The monomer–dimer gas on the ruby lattice with two types of bond

The infinite ruby lattice has sites A to F in each cell (r₁,r₂). With a bare letter meaning cell 0, the bonds of type 1 are the translates of A–B, A–C, A–D(−1,0), A–E(0,−1), B–C, B–D, B–F(0,−1), C–E and C–F(−1,0); those of type 2 are the translates of D–E, D–F and E–F. Dimers cover bonds, no two sharing a site, with activity 3z on type 1 and z on type 2, where z = 1/4. Bound the pressure p = lim (ln Z)/N per site.

Bounds are rounded outwards (lower ones down, upper ones up). Gaps and percentages come from the printed numbers.

By Heilmann–Lieb the matching polynomial's roots are real, with squares x ≤ 4×9 = 36, as a path continues along bonds of total weight at most 9. So p is the mean of g(x) = ½ ln(1 + (1/4)x), whose derivatives alternate in sign. By Godsil, ⟨xᵏ⟩ counts closed walks of length 2k on the tree of self-avoiding paths, each outward step weighted by its activity over z.

From A, B or C, the paths of 1, 2, … steps weigh 12, 84, 534, 3870, 27000, and the closed walks of 2, 4, … steps 12, 12² + 2×3×9 + 2×3×5 = 228, 12³ + 2×12×84 + 2×3×9² + 2×3×5² + 534 = 4914, then 112392 and 2664144.
From D, E or F, the paths of 1, 2, … steps weigh 8, 68, 534, 3294, 22176, and the closed walks of 2, 4, … steps 8, 8² + 2×3×9 + 2×7 = 132, 8³ + 2×8×68 + 2×3×9² + 2×7² + 534 = 2718, then 61560 and 1463616.
With two rings of 3 bonds per cell, of total weight 28, the mean first departs from that on the tree of all non-reversing paths at k = 3: 3844 − 6×28/6 = 3816.

For k = 0, 1, …, the moments mₖ = ⟨xᵏ⟩ begin 1, 10, 180, 3816, 86976, 2063880, 50269410, 1247512752. The means of (36 − x)xᵏ begin 26, 180, 2664, 50400, 1067256, 24030270.

A Gauss, Radau or Lobatto rule replaces the spectrum by a few weighted nodes with the same moments up to order K, fixing none, one or both ends of x's range as nodes. The others are the roots of a polynomial that is orthogonal under the weight which vanishes at those ends. The rule integrates a Hermite interpolant of g, whose remainder has one sign, so rules with a node at 0 give lower bounds and the others upper bounds.
K = 1: Lobatto gives (13/18) g(0) + (5/18) g(36), so p ≥ 0.319.
   Gauss gives g(10), so p ≤ 0.627.
K = 2: Radau gives (4/9) g(0) + (5/9) g(18), so p ≥ 0.473.
   Radau gives (169/189) g(90/13) + (20/189) g(36) ≈ 0.449 + 0.122, so p ≤ 0.571.
K = 3: Lobatto gives (128/333) g(0) + 0.5737 g(74/5) + (20/477) g(36) ≈ 0 + 0.444 + 0.048, so p ≥ 0.492.
   Gauss, from the roots of 5x² − 126x + 360, gives 0.6396 g((63 − 3√241)/5) + 0.3604 g((63 + 3√241)/5) ≈ 0.192 + 0.337, so p ≤ 0.529.
K = 4: Radau, from the roots of 20x² − 635x + 3798, gives (524/1899) g(0) + 0.45685 g(7.994) + 0.26722 g(23.76) ≈ 0 + 0.2508 + 0.2588, so p ≥ 0.509.
   Radau, from the roots of 128x² − 2885x + 6858, gives 0.5884 g(2.701) + 0.3964 g(19.84) + 0.01521 g(36) ≈ 0.152 + 0.354 + 0.018, so p ≤ 0.524.
K = 5: Lobatto, from the roots of 762x² − 22315x + 116902, gives 0.2501 g(0) + 0.442465 g(6.83311) + 0.3018464 g(22.45167) + 0.005545 g(36) ≈ 0 + 0.220417 + 0.285098 + 0.006384, so p ≥ 0.5118.
   Gauss, from the roots of 262x³ − 10197x² + 97092x − 135252, gives 0.465565 g(1.675) + 0.326152 g(12.4095) + 0.208283 g(24.835) ≈ 0.08142 + 0.23019 + 0.20571, so p ≤ 0.5174.
K = 6: Radau, from the roots of 30056x³ − 1397736x² + 18375921x − 58805586, gives 0.2031 g(0) + 0.38554 g(4.7270) + 0.24943 g(16.153) + 0.16190 g(25.625) ≈ 0 + 0.15039 + 0.20167 + 0.16209, so p ≥ 0.5141.
   Radau, from the roots of 105272x³ − 3805380x² + 32435037x − 38710890, gives 0.4296 g(1.421) + 0.32654 g(10.826) + 0.2417 g(23.90) + 0.002155 g(36) ≈ 0.06530 + 0.21390 + 0.23473 + 0.00248, so p ≤ 0.5165.

Gaps are relative to the last row's midpoint, p ≈ 0.515, and K = 9 is skipped.
K | p ≥ | p ≤ | gap/p
6 | 0.5141 | 0.5165 | 0.47%
7 | 0.51448 | 0.51544 | 0.19%
8 | 0.51491 | 0.51531 | 0.078%
10 | 0.515043 | 0.515119 | 0.015%
11 | 0.515054 | 0.515088 | 0.0066%
These rules and 11 exact moments took 0.2 s. The Mayer series begins 5/4 − 45/16 + 159/16 − 1359/32 ≈ −34.09, with growing terms. At K = 8, knowing only x ≤ 72 gives p ≤ 0.51538, and having no ceiling p ≤ 0.51544, which multiply the gap by 1.2 and 1.3.

The covered share of the sites is ρ = ⟨zx/(1 + zx)⟩. Its derivatives in x alternate too, and the rules without the top node are Padé approximants. These are the first few.
ρ ≤ 10z/(1 + 10z) ≤ 0.7143
ρ ≥ 10z/(1 + 18z) ≥ 0.4545
ρ ≤ (50z + 360z²)/(5 + 126z + 360z²) ≤ 0.5933
ρ ≥ (200z + 2750z²)/(20 + 635z + 3798z²) ≥ 0.5331
ρ ≤ (2620z + 54810z² + 135252z³)/(262 + 10197z + 97092z² + 135252z³) ≤ 0.5635
K = 11 gives 0.55341 ≤ ρ ≤ 0.55370. The Bethe approximation, which ignores rings, gives p ≈ 0.51548, and that lies 0.076% of p above the upper bound.